Ground-state bootstrap of coupled anharmonic modes

On the whole of ℝ², with ħ = 1, H = ½(p_x² + p_y²) + V and
  V = 0.5x² + 0.5x⁴ + 0.1y⁴ − 0.1xy².
Bound the ground energy E₀ on both sides.

Bounds, including derived ones, are rounded outwards (lower ones down, upper ones up). Widths, growth factors and percentages come from the printed numbers, and keep two significant digits.

The ground state is invariant under y → −y. The partial derivatives of V are
  V_x = 2x³ − 0.1y² + x
  V_y = 0.4y³ − 0.2xy
Stationarity, ⟨[H, O]⟩ = 0, gives
  O = xp_x: ⟨p_x²⟩ = 2⟨x⁴⟩ − 0.1⟨xy²⟩ + ⟨x²⟩
  O = yp_y: ⟨p_y²⟩ = 0.4⟨y⁴⟩ − 0.2⟨xy²⟩
  O = p_x: 2⟨x³⟩ − 0.1⟨y²⟩ + ⟨x⟩ = 0
So E₀ = ⟨ε⟩, with ε = 1.5x⁴ + 0.3y⁴ − 0.25xy² + x².

Every state has ⟨O†O⟩ ≥ 0, and the ground state also has ⟨O†[H, O]⟩ ≥ 0, as O cannot lower its energy. For O = ∂_x + W, with a polynomial W, these are ⟨P⟩ ≥ 0 and ⟨N⟩ ≥ 0, where
  P = xV_x + W² − W_x, N = ½V_xx − 2WV_x + 0.5|∇W|², and likewise in the other variables.

From below:
  O = ∂_x + 1.3x − 0.1y²: P₁ = 2x⁴ + 0.01y⁴ − 0.36xy² + 2.69x² − 1.3
  O = ∂_y + 0.6y: P₂ = 0.4y⁴ − 0.2xy² + 0.36y² − 0.6
  ε − 0.5P₁ − 0.5P₂ = 0.5x⁴ + 0.095y⁴ + 0.03xy² − 0.345x² − 0.18y² + 0.95
This equals 0.78 + vᵀGv, where the positive pivots of G's Gaussian elimination show that it is a sum of squares:
  v = (y², x², x, 1), G = [0.095, 0, 0.015, −0.09; 0, 0.5, 0, −0.19; 0.015, 0, 0.035, 0; −0.09, −0.19, 0, 0.17], pivots ≈ 0.095, 0.50, 0.033, 0.0063
Hence E₀ ≥ 0.78.

From above:
  O = ∂_x + 2x: N₃ = −8x⁴ + 0.4xy² − x² + 2.5
  O = ∂_y + 1.2y: N₄ = −0.96y⁴ + 0.48xy² + 0.6y² − 0.1x + 0.72
  −ε − 0.3N₃ − 0.4N₄ = 0.9x⁴ + 0.084y⁴ − 0.062xy² − 0.7x² − 0.24y² + 0.04x − 1.038
This equals −1.4 + vᵀGv:
  v = (y², x², x, 1), G = [0.084, 0, −0.031, −0.12; 0, 0.9, 0, −0.38; −0.031, 0, 0.06, 0.02; −0.12, −0.38, 0.02, 0.362], pivots ≈ 0.084, 0.90, 0.049, 0.018
Hence E₀ ≤ 1.4.

Give weight 1 to x and y and weight 2 to each momentum. Both conditions, for all O up to a total weight, and stationarity, for products of two such O, form a semidefinite program in the moments. Its least and greatest ⟨H⟩ bound E₀, and its duals are checked exactly. The width between the bounds is relative to the zero-point energy, E₀ − min V ≈ 1.00.

constraints | free moments | lower | upper | width | seconds
⟨V⟩ with position moments only | 8 | −0.0001 | none | — | 0.01
weight 2, without ⟨O†[H, O]⟩ ≥ 0 | 7 | 0.809 | none | — | 0.02
weight 2 (8 operators) | 10 | 0.809 | 1.334 | 0.53 | 0.02
weight 3 (16 operators) | 20 | 1.0033 | 1.025 | 0.022 | 0.04
weight 4 (30 operators) | 30 | 1.0049309 | 1.00524 | 3.1×10⁻⁴ | 0.1
weight 5 (50 operators) | 48 | 1.00493786 | 1.00493824 | 3.8×10⁻⁷ | 0.5
weight 6 (80 operators) | 65 | 1.00493787 | 1.00493789 | 2.0×10⁻⁸ | 2

Trial states give E₀ ≤ 1.00551 (Hartree product) and E₀ ≤ 1.00493788 (44 oscillator states a variable). The bootstrap's upper bound passes the first at weight 4.

With constraints left out at weight 4, each bound's distance from the opposite end of the best interval, [1.00493787, 1.00493788], grows by the factor in brackets:

restriction | lower | upper
no product of two momenta | 1.004881 (×8.1) | 1.00524 (×1.0)
⟨O†O⟩ only without momenta | 0.792 (×31000) | 1.046 (×140)
⟨O†[H, O]⟩ ≥ 0 only to weight 3, stationarity kept | 1.0033 (×230) | 1.025 (×66)
⟨O†O⟩ only to weight 3 | 1.0034 (×220) | 1.0108 (×19)
no O of weight 4 acts on y | 1.00401 (×130) | 1.017 (×40)

The same constraints bound other means. The further columns are uncertified.

mean of | certified at weight 4 | a loose optimum at weight 2, without ⟨O†[H, O]⟩ ≥ 0 | Hartree product state
x | [0.02319, 0.02340] | 0.026 | 0.023
x² | [0.30622, 0.30653] | 0.38 | 0.31
y² | [0.6202, 0.6222] | 0.86 | 0.62
x²y² | [0.1905, 0.1918] | 0.32 | 0.19
x⁴ | [0.26129, 0.26156] | 0.14 | 0.26
p_x² | [0.82651, 0.82675] | 0.66 | 0.83

O = y + 0.03xy − 0.04y³ has zero mean, ⟨O[H, O]⟩ ≤ 0.4342 and ⟨O²⟩ ≥ 0.5425, so E₁ − E₀ ≤ 0.801 (diagonalization gives 0.797). The variance of y is at least 0.62, so the dipole sum rule makes its polarizability at least 4 × 0.62² ≥ 1.537. A Gaussian with variances 0.3 and 0.59, centred at (0.02, 0), gives E₀ ≤ 1.0174, above the best upper bound by 1.2% of the zero-point energy.